Spectral gap of a quantum graph with 13 vertices and 15 wires

The wires are BC, BD, DK, EF, GH of length 1; BE, HM of length 2; AB, AD, AI, CE, CJ, FG, FH, GL of length 4. The Hamiltonian is −d²/dx², with ψ continuous and outgoing slopes that add up to zero at each vertex, so λ₁ = 0. Bound the gap λ₂. Does an extra wire raise it or lower it?

Bounds are rounded outwards (lower ones down, upper ones up). Percentages and ratios come from the printed bounds.

Cutting AI, CJ, DK, EF, GL or HM disconnects the graph, so rearrangement compares it only with an interval of the same length 41 (Nicaise): λ₂ ≥ π²/1681 ≥ 0.00587.

From above, take ψ linear on each wire, with A = −6, B = −3, C = −3, D = −4, E = 0, F = 3, G = 7, H = 7, I = −8, J = −3, K = −4, L = 9, M = 7.

wire | ℓ | ∫ψ′² | ∫ψ | ∫ψ²
AB | 4 | 9/4 | −18 | 84
AD | 4 | 1 | −20 | 304/3
AI | 4 | 1 | −28 | 592/3
BC | 1 | 0 | −3 | 9
BD | 1 | 1 | −7/2 | 37/3
BE | 2 | 9/2 | −3 | 6
CE | 4 | 9/4 | −6 | 12
CJ | 4 | 0 | −12 | 36
DK | 1 | 0 | −4 | 16
EF | 1 | 9 | 3/2 | 3
FG | 4 | 4 | 20 | 316/3
FH | 4 | 4 | 20 | 316/3
GH | 1 | 0 | 7 | 49
GL | 4 | 1 | 32 | 772/3
HM | 2 | 0 | 14 | 98
all | 41 | 30 | −3 | 1092

With its mean removed, λ₂ ≤ 30/(1092 − (−3)²/41) = 410/14921 ≤ 0.02748.

On all such functions, ∫ψ′² − 0.024∫ψ² has the diagonal (0.654, 2.686, 1.428, 2.202, 1.694, 1.428, 1.428, 1.694, 0.218, 0.218, 0.992, 0.218, 0.484) and the off-diagonals −1.004 for ℓ = 1, −0.508 for ℓ = 2 and −0.266 for ℓ = 4. Of its pivots 0.654, 2.58, 1.04, 1.43, 1.27, 0.633, 1.32, 0.636, 0.063, 0.032, −4.34, 0.118, 0.053, one is negative, so these functions' gap exceeds 0.024. The rest of a general ψ vanishes at the vertices, adds its energy without a cross term, and costs at least π²/16. By Cauchy–Schwarz, 1/λ₂ ≤ 1/0.024 + 16/π², so λ₂ ≥ 0.02310. Dividing the wires into equal elements, the same two arguments give:

length | nodes | lower | upper | width/upper | time
1 | 39 | 0.026019 | 0.026089 | 0.27% | 3 ms
1/2 | 80 | 0.026028 | 0.026046 | 0.069% | 4 ms
1/4 | 162 | 0.0260307 | 0.0260351 | 0.017% | 20 ms
1/8 | 326 | 0.0260312 | 0.0260325 | 0.0050% | 0.1 s

On a wire of length ℓ, a solution of energy k² is fixed by its end values, which allows an exact count. The number of levels below k² is Σ⌊kℓ/π⌋ plus the number of negative Gaussian pivots of the vertex matrix with diagonal Σ cot kℓ and off-diagonals −1/sin kℓ.

Here every kℓ is below π, so only the pivots count.

k | pivots, A to M | count
0.16134 | 3.98, 15.9, 6.37, 8.76, 7.75, 3.80, 8.07, 3.75, 0.302, −0.106, 77.2, 0.666, 0.00012 | 1
0.16135 | 3.98, 15.9, 6.37, 8.76, 7.75, 3.80, 8.07, 3.75, 0.302, −0.106, 76.9, 0.666, −0.00031 | 2

The count alone gives 0.0260305 ≤ λ₂ ≤ 0.0260339, and its lower bound is 4.4 times the first one. The elements' best lower and upper bounds are sharper, so in all 0.0260312 ≤ λ₂ ≤ 0.0260325.

An extra wire adds both a connection and some length. The same count is repeated for four of the 78 pairs of vertices, starting where the trial ψ differs most.

added | ℓ | trial ψ at its vertices | new λ₂ ≥ | new λ₂ ≤ | change of midpoint
IL | 1 | −8, 9 | 0.050056 | 0.050057 | +92%
IL | 3 | −8, 9 | 0.045704 | 0.045705 | +76%
IL | 8 | −8, 9 | 0.035749 | 0.035750 | +37%
BM | 1 | −3, 7 | 0.044476 | 0.044477 | +71%
BM | 3 | −3, 7 | 0.039328 | 0.039329 | +51%
BM | 8 | −3, 7 | 0.032417 | 0.032418 | +25%
IJ | 1 | −8, −3 | 0.026289 | 0.026290 | +0.99%
IJ | 3 | −8, −3 | 0.024774 | 0.024775 | −4.8%
IJ | 8 | −8, −3 | 0.021131 | 0.021132 | −19%
BK | 1 | −3, −4 | 0.026077 | 0.026078 | +0.18%
BK | 3 | −3, −4 | 0.025450 | 0.025451 | −2.2%
BK | 8 | −3, −4 | 0.023971 | 0.023972 | −7.9%

Among these, the largest rise is 92%, for IL of length 1, and the largest fall is 19%, for IJ of length 8.